Zero-point energy of ²³Na⁸⁰Se from local energies

The ²Π state of ²³Na⁸⁰Se, not rotating and with electron spin ignored, is modelled in cm⁻¹ on the whole line by

H = −0.9254 d²/dx² + V, V = 19370y² − 2600y³ + 2700y⁴, y = 1 − e⁻ˣ < 1.

Here x = 0.99(r − 2.615) for a bond length r in Å, and the reduced mass 17.854 u gives the kinetic coefficient K = 0.9254. V was fitted to CCSD(T)/def2-TZVPP energies from 2.31 to 3.08 Å (rms error 1 cm⁻¹ about its unrounded minimum) and made to keep a single well outside that range; the rounded numbers define H.

Enclose the lowest eigenvalue E₀, and test the spectroscopic formulas for ²³Na⁸⁰Se against it. All claims are about this model, not about experiment.

Bounds, including any figure marked "at least", are rounded outwards (lower ones down, upper ones up). Slacks and percentages come from the printed numbers.

Expanding, V = 19370(x² − 1.134x³ + 0.9241x⁴ + …). Perturbation theory then gives levels Y₀₀ + ωₑ(v + ½) − ωₑxₑ(v + ½)², with ωₑ = 2√(0.9254·19370) = 267.768542, ωₑxₑ = 0.949496 and Dunham's constant Y₀₀ = 0.060252.

A Morse curve D(y − η)² has levels (2v + 1)√(KD)(1 − η) − K(v + ½)². With D = 18753.5 and η = 0.000121, V minus that curve is about −0.0002746 + 4.538y + 616.5y² − 2600y³ + 2700y⁴, which is at least −0.009 (lowest at y = 0.485). So

E₀ ≥ √(0.9254·18753.5)·0.999879 − 0.9254/4 − 0.009 ≥ 131.48.

For A = d/dx + W(y), H = K A†A + U with U = V − KW² + K(1 − y)dW/dy, so E₀ ≥ min U. A linear W repeats the Morse comparison. A term wy² in W would cancel the −2600y³ at w ≈ −9.70, and keeps U bounded below for |w| < √(2700/0.9254) = 54.0. Take

W = −0.5669 + 144.77y − 9.67y²,
U ≈ 133.6728 + 0.02797y − 17.11y² − 9.017y³ + 2613y⁴.

U has minima 133.6448 at y = −0.056 and 133.6446 at y = 0.058, so E₀ ≥ 133.644. That removes 97% of the Morse bound's slack. It is still 0.063 under the best upper bound below, 133.7067191. In an uncertified grid solution the discarded K⟨A†A⟩ accounts for 8.2×10⁻⁵ cm⁻¹, and the rest is the mean of U above the bound.

From above, take φ = exp(−144.4x − 145e⁻ˣ). Integrating by parts, 290⟨yⁿ⁺¹⟩ = (1.2 − n)⟨yⁿ⟩ + n⟨yⁿ⁻¹⟩, so ⟨y⟩ = 0.004138, ⟨y²⟩ = 0.003451130, ⟨y³⟩ = 1.902×10⁻⁵ and ⟨y⁴⟩ = 3.558×10⁻⁵. The kinetic energy is 0.9254·144.4/2, and

E₀ ≤ ⟨H⟩ ≈ 66.81388 + 66.84838 − 0.04944 + 0.09607, at most 133.7089.

The local energy Hφ/φ ≈ 133.85 + 26.84y − 86.53y² − 2600y³ + 2700y⁴ has variance σ² = 1.7734. Also V ≥ 18770(y − 0.0004)² − 0.1, which puts E₁ above 393. Temple's inequality, E₀ ≥ ⟨H⟩ − σ²/(E₁ − ⟨H⟩), then lowers ⟨H⟩ by 1.7734/(393 − 133.7089) ≈ 0.00684, to E₀ ≥ 133.7020.

Now multiply φ by a polynomial F(y). Any positive ψ gives Barta's bound E₀ ≥ min Hψ/ψ, which is the factorization with W = −ψ′/ψ; a linear program chooses F for it. Temple's bound uses the F of lowest energy (Ritz's). Each slack is the distance below 133.7067191, relative to the anharmonic shift |E₀ − ωₑ/2| = 0.178.

degree ≤ | Barta | slack | Temple | slack | Ritz (upper) | time
0 | −137.63 | 152000% | 133.7020 | 2.7% | 133.7089 | 200 ms
2 | 1.88 | 74100% | 133.7020 | 2.7% | 133.7089 | 400 ms
4 | 97.40 | 20400% | 133.7067186 | 0.00028% | 133.7067191 | 600 ms
6 | 133.34 | 206% | 133.7067190 | 5.6×10⁻⁵% | 133.7067191 | 700 ms
8 | 133.70655 | 0.095% | 133.7067190 | 5.6×10⁻⁵% | 133.7067191 | 1.0 s

Barta's certificate for degree ≤ 6 is F = 1 − 0.043y + 0.21y² + 3.8y³ + 8.32y⁴ − 69.27y⁵ + 123.8y⁶. Its local energy dips to 133.356 at y = −0.082, 133.347 at y = 0.034, 133.372 at y = 0.284 and 133.365 at y = 0.923, while φ has an rms width of 0.059 in y. Sturm's theorem shows that neither F nor (H − 133.34)(Fφ)/φ has a root with y ≤ 1.

Barta's bound passes Temple's for φ alone at degree 8. For ²³Na⁸⁰Se the best enclosure is 133.7067190 ≤ E₀ ≤ 133.7067191 cm⁻¹. Hence ωₑ/2 = 133.884 is too high by at least 0.17, ωₑ/2 − ωₑxₑ/4 = 133.6469 is too low by at least 0.059 and ωₑ/2 − ωₑxₑ/4 + Y₀₀ = 133.707149 is too high by at least 0.00042.

Gaps and ratios use the printed bounds unless stated. Intermediate decimals and uncertified values are each rounded from full precision. The final lower bound is the table's at degree 6, and the worked certificates are lower rungs.